Ground-state bootstrap of a Kerr oscillator and one linear mode

Bosonic modes a and b have, with no cut-off on the number of quanta,
  H = a†²a² − a†a + b†b − 0.5(a†²b + b†a²) − 0.5(a†b + b†a).
Bound its lowest eigenvalue E₀ on both sides.

Bounds, including derived ones, are rounded outwards (lower ones down, upper ones up). Widths and growth factors come from the printed numbers, and keep two significant digits.

Means are taken in a ground state, averaged over complex conjugation, so they are real. The equations of motion are
  [a, H] = 2a†a² − a†b − a − 0.5b
  [b, H] = −0.5a² − 0.5a + b
Stationarity, ⟨[O, H]⟩ = 0, gives
  O = a: 2⟨a†a²⟩ − ⟨b†a⟩ − ⟨a⟩ − 0.5⟨b⟩ = 0
  O = b: −0.5⟨a²⟩ − 0.5⟨a⟩ + ⟨b⟩ = 0
  O = a²: 4⟨a†a³⟩ − 2⟨a†ab⟩ − ⟨ab⟩ − ⟨b⟩ = 0
  O = a†b: −2⟨a†b†a²⟩ − 0.5⟨a†a²⟩ + ⟨b†ab⟩ − 0.5⟨a†a⟩ + 2⟨b†a⟩ + 0.5⟨b†b⟩ = 0
  O = ab: 2⟨a†a²b⟩ − 0.5⟨a³⟩ − ⟨b†²a⟩ − 0.5⟨a²⟩ − 0.5⟨b²⟩ = 0
No operator lowers the ground energy, so ⟨O†[H, O]⟩ ≥ 0:
  O = a: −2⟨a†²a²⟩ + ⟨b†a²⟩ + ⟨a†a⟩ + 0.5⟨b†a⟩ ≥ 0
  O = a†: 2⟨a†²a²⟩ − ⟨b†a²⟩ + 3⟨a†a⟩ − 0.5⟨b†a⟩ − 1 ≥ 0
  O = b: 0.5⟨b†a²⟩ + 0.5⟨b†a⟩ − ⟨b†b⟩ ≥ 0
  O = b†: −0.5⟨b†a²⟩ − 0.5⟨b†a⟩ + ⟨b†b⟩ + 1 ≥ 0
  O = a†a: 2⟨b†a²⟩ + 0.5⟨b†a⟩ ≥ 0
  O = a†b: 2⟨a†²b†a²b⟩ + 0.5⟨a†b†a³⟩ − ⟨b†²a²b⟩ + 0.5⟨a†b†a²⟩ + 2⟨a†b†ab⟩ − 0.5⟨b†²ab⟩ + 0.5⟨b†a²⟩ + 0.5⟨b†a⟩ − 2⟨b†b⟩ ≥ 0

For a short certificate, H equals −1.7 + v†Gv, where the positive pivots of G's Gaussian elimination show that it is a sum of squares:
  v = (a², b, a†a, b†, a, a†, 1), G = [0.2898, −0.5, 0, 0, 0.2056, 0, 0.0073; −0.5, 0.98994, −0.0745, 0, −0.4666, −0.0015, 0.1089; 0, −0.0745, 0.7102, 0.0745, 0.0857, −0.2913, −1.044; 0, 0, 0.0745, 0.01006, 0.0015, −0.0334, −0.1089; 0.2056, −0.4666, 0.0857, 0.0015, 0.2483, −0.0073, −0.1326; 0, −0.0015, −0.2913, −0.0334, −0.0073, 0.1295, 0.4239; 0.0073, 0.1089, −1.044, −0.1089, −0.1326, 0.4239, 1.56044], pivots ≈ 0.29, 0.13, 0.67, 0.0017, 0.0032, 0.0011, 0.022
So E₀ ≥ −1.7.

By themselves, squares O†O with O above weight 2 add nothing, since their leading terms can't cancel. They count in the rows that impose both ⟨O†O⟩ ≥ 0 and ⟨O†[H, O]⟩ ≥ 0. The weights are 1 for a and 2 for b. The table has the least and greatest ⟨H⟩ that the constraints allow, for all O up to a weight, from exactly checked semidefinite duals. The width between them is relative to 0.260, the best upper bound's gain over the best coherent state, whose energy is about −1.109.

constraints | free moments | lower | upper | width | seconds
squares only | 16 | −1.648 | none | — | 0.01
both, weight 2 | 15 | −1.648 | −0.222 | 5.5 | 0.04
both, weight 3 | 38 | −1.478 | −0.355 | 4.3 | 0.3
both, weight 4 | 66 | −1.36859959 | −1.36834 | 0.0010 | 0.6
both, weight 5 | 115 | −1.368598900 | −1.3685930 | 2.3×10⁻⁵ | 4
both, weight 6 | 169 | −1.368598900 | −1.368598899 | 3.8×10⁻⁹ | 32

A trial state with 30 oscillator states a mode gives E₀ ≤ −1.368598899. With constraints left out at weight 4, each bound's distance from the opposite end of the best interval, [−1.368598900, −1.368598899], grows by the factor in brackets:

restriction | lower | upper
O above weight 2 only annihilates | −1.510 (×2.0×10⁵) | −0.764 (×2300)
O above weight 2 has at most one creation operator | −1.36870 (×150) | −1.3616 (×27)
no O above weight 2 mixes modes | −1.609 (×3.5×10⁵) | −0.394 (×3800)
⟨O†[H, O]⟩ ≥ 0 only to weight 3, stationarity kept | −1.382 (×19000) | −1.021 (×1300)
⟨O†O⟩ only to weight 3 | −1.408 (×57000) | −1.058 (×1200)

With ⟨H⟩ at most the trial state's energy, the constraints bound other means, beside uncertified values.

mean of | certified at weight 4 | an optimum with squares only
a†a | [1.56120, 1.56122] | 1.67
b†b | [1.37929, 1.37933] | 1.36
a†²a² | [1.69959, 1.69963] | 1.43
a† + a | [2.31025, 2.31030] | 1.61
a†² + a² | [2.12803, 2.12810] | 0.86
a†b + b†a | [2.89386, 2.89390] | 2.85
a†b† + ab | [2.19057, 2.19065] | 1.50
a†b†ab | [1.82309, 1.82313] | not fixed

The best coherent state, rounded to a = 1.2 and b = 1.3, gives E₀ ≤ −1.108. The ratio ⟨a†²a²⟩/⟨a†a⟩² is in [0.6972, 0.6974], so the number distribution is narrower than Poisson's. The variance of a + a† is in [0.9129, 0.9133], below the vacuum's 1. The covariance of a†a and b†b is negative, in [−0.33035, −0.33021].